Weighted Anderson clusters for a spin-½ Heisenberg strip with five sites, one square and four heptagons per cell

Each cell n ∈ ℤ has spins aₙ, bₙ, cₙ, dₙ and fₙ of length ½ (ħ = 1), and

H = Σₙ [aₙ·bₙ + cₙ·dₙ + aₙ·dₙ + bₙ·cₙ + bₙ·fₙ + fₙ·cₙ₊₁ + dₙ·aₙ₊₁].

Bound the ground-state energy per cell, e, by sharing each coupling among its copies in a finite cluster, equally and then optimally.

Gaps come from the printed, rounded bounds.

If the translates of K add up to H, then e is at least K's lowest level. All bounds are verified and rounded outwards. On the consecutive sites d₁, f₁, a₂, b₂, c₂, d₂, f₂ (written d₁…f₂), equal shares give

K = a₂·b₂ + c₂·d₂ + a₂·d₂ + b₂·c₂ + b₂·f₂ + f₁·c₂ + d₁·a₂.

The sectors of K begin at −2.9432 for total spin ½ (14 multiplets), −2.368 for 3/2 (14), −0.765 for 5/2 (6) and 1.75 for 7/2 (1). So e ≥ −2.944.

On a₁…c₂, equal shares give

K = (1/2) (a₁·b₁ + a₂·b₂ + b₁·c₁ + b₂·c₂) + c₁·d₁ + a₁·d₁ + b₁·f₁ + f₁·c₂ + d₁·a₂.

The sectors of K begin at −2.90002 for total spin 0 (14 multiplets), −2.672 for 1 (28), −1.993 for 2 (20), −0.354 for 3 (7) and 1.75 for 4 (1). So e ≥ −2.901.

The lowest multiplet has ⟨a₁·b₁⟩ = −0.45 and ⟨a₂·b₂⟩ = −0.67; ⟨b₁·c₁⟩ = −0.45 and ⟨b₂·c₂⟩ = −0.05. To first order, moving part of a positive coupling to a copy with a higher mean raises the level. Optimizing and rounding gives

K = 0.6 a₁·b₁ + 0.4 a₂·b₂ + c₁·d₁ + a₁·d₁ + 0.25 b₁·c₁ + 0.75 b₂·c₂ + b₁·f₁ + f₁·c₂ + d₁·a₂.

The sectors of K begin at −2.81301 for total spin 0, −2.800 for 1, −2.002 for 2, −0.332 for 3 and 1.75 for 4. So e ≥ −2.814. This cluster's −2.811 in the table below uses the shares before rounding.

Matrix-product states of bond dimension χ give e ≤ −1.981 (χ = 2), −2.369 (χ = 4), −2.482 (χ = 8), −2.499 (χ = 16), −2.501 (χ = 32) and −2.502 (χ = 48). For 12 of the 31 clusters tried, picked by their results, the table has the lower bound with equal shares, that level's total spin, and the bound with optimized shares. A gap is the distance to −2.502 as a fraction of |e| ≈ 2.502.

cluster | spins | states | equal shares | total spin | gap | optimized | gap | time
d₁…f₂ | 7 | 128 | −2.944 | ½ | 18% | −2.944 | 18% | 0.01 s
a₁…c₂ | 8 | 256 | −2.901 | 0 | 16% | −2.811 | 12% | 0.03 s
a₁…d₂ | 9 | 512 | −2.708 | ½ | 8.2% | −2.697 | 7.8% | 0.03 s
a₁…f₂ | 10 | 1024 | −2.862 | 0 | 14% | −2.674 | 6.9% | 0.08 s
b₁…a₃ | 10 | 1024 | −2.862 | 0 | 14% | −2.709 | 8.3% | 0.07 s
c₁…b₃ | 10 | 1024 | −3.263 | 0 | 30% | −2.895 | 16% | 0.1 s
d₁…c₃ | 10 | 1024 | −2.862 | 0 | 14% | −2.709 | 8.3% | 0.07 s
f₁…d₃ | 10 | 1024 | −2.862 | 0 | 14% | −2.674 | 6.9% | 0.09 s
f₁…f₃ | 11 | 2048 | −2.737 | ½ | 9.4% | −2.634 | 5.3% | 0.05 s
d₁…f₃ | 12 | 4096 | −2.734 | 0 | 9.3% | −2.611 | 4.4% | 0.2 s
a₁…c₃ | 13 | 8192 | −2.692 | ½ | 7.6% | −2.607 | 4.2% | 0.3 s
a₁…d₃ | 14 | 16384 | −2.674 | 0 | 6.9% | −2.587 | 3.4% | 1 s

So −2.587 ≤ e ≤ −2.502. The lower bound comes from the row a₁…d₃, by a separate certificate that is not printed. Optimized, f₁…f₃ already beats the −2.674 of 14 spins with equal shares. The cluster c₁…b₃, which cuts a₁·d₁, b₁·c₁, b₁·f₁, f₀·c₁ on the left and a₃·d₃, b₃·c₃, b₃·f₃, f₂·c₃ on the right, leaves an optimized gap of 0.393, which is 2.3 times the 0.172 of a₁…f₂, which cuts f₀·c₁, d₀·a₁ on the left and f₂·c₃, d₂·a₃ on the right.

On a₁…d₃, the rounded shares below, listed from left to right, prove e ≥ −2.588. This cluster's −2.587 in the table above uses the shares before rounding. At the optimum, some state of the lowest level gives all copies of a term one mean. The means are uncertified.

term | copies' means at equal shares | new shares | common mean at the optimum | trial state
aₙ·bₙ | −0.45, −0.12, −0.42 | 0.24, 0.63, 0.13 | −0.323 | −0.346
cₙ·dₙ | −0.42, −0.12, −0.45 | 0.13, 0.63, 0.24 | −0.323 | −0.346
aₙ·dₙ | −0.42, −0.52, −0.42 | 0.22, 0.56, 0.22 | −0.456 | −0.522
bₙ·cₙ | −0.45, −0.23, −0.45 | 0.19, 0.62, 0.19 | −0.399 | −0.383
bₙ·fₙ | −0.25, −0.61 | 0.43, 0.57 | −0.393 | −0.373
fₙ·cₙ₊₁ | −0.61, −0.25 | 0.57, 0.43 | −0.393 | −0.373
dₙ·aₙ₊₁ | −0.33, −0.33 | 0.5, 0.5 | −0.302 | −0.159

Periodic rings have the uncertified energies per cell −2.6111 for 2 cells (below [−2.587, −2.502]) and −2.4836 for 3 (above).

With coupling J on dₙ·aₙ₊₁, the cluster a₁…c₂ has these rounded best shares. The upper bounds use χ ≤ 16.

J | equal-share bound | shares of aₙ·bₙ | bₙ·cₙ | e ≥ | e ≤
0.25 | −2.809 | 0.9, 0.1 | 0.4, 0.6 | −2.712 | −2.459
0.5 | −2.819 | 0.75, 0.25 | 0.25, 0.75 | −2.726 | −2.458
1.5 | −3.070 | 0.45, 0.55 | 0.3, 0.7 | −3.001 | −2.673
2 | −3.309 | 0.35, 0.65 | 0.35, 0.65 | −3.248 | −2.994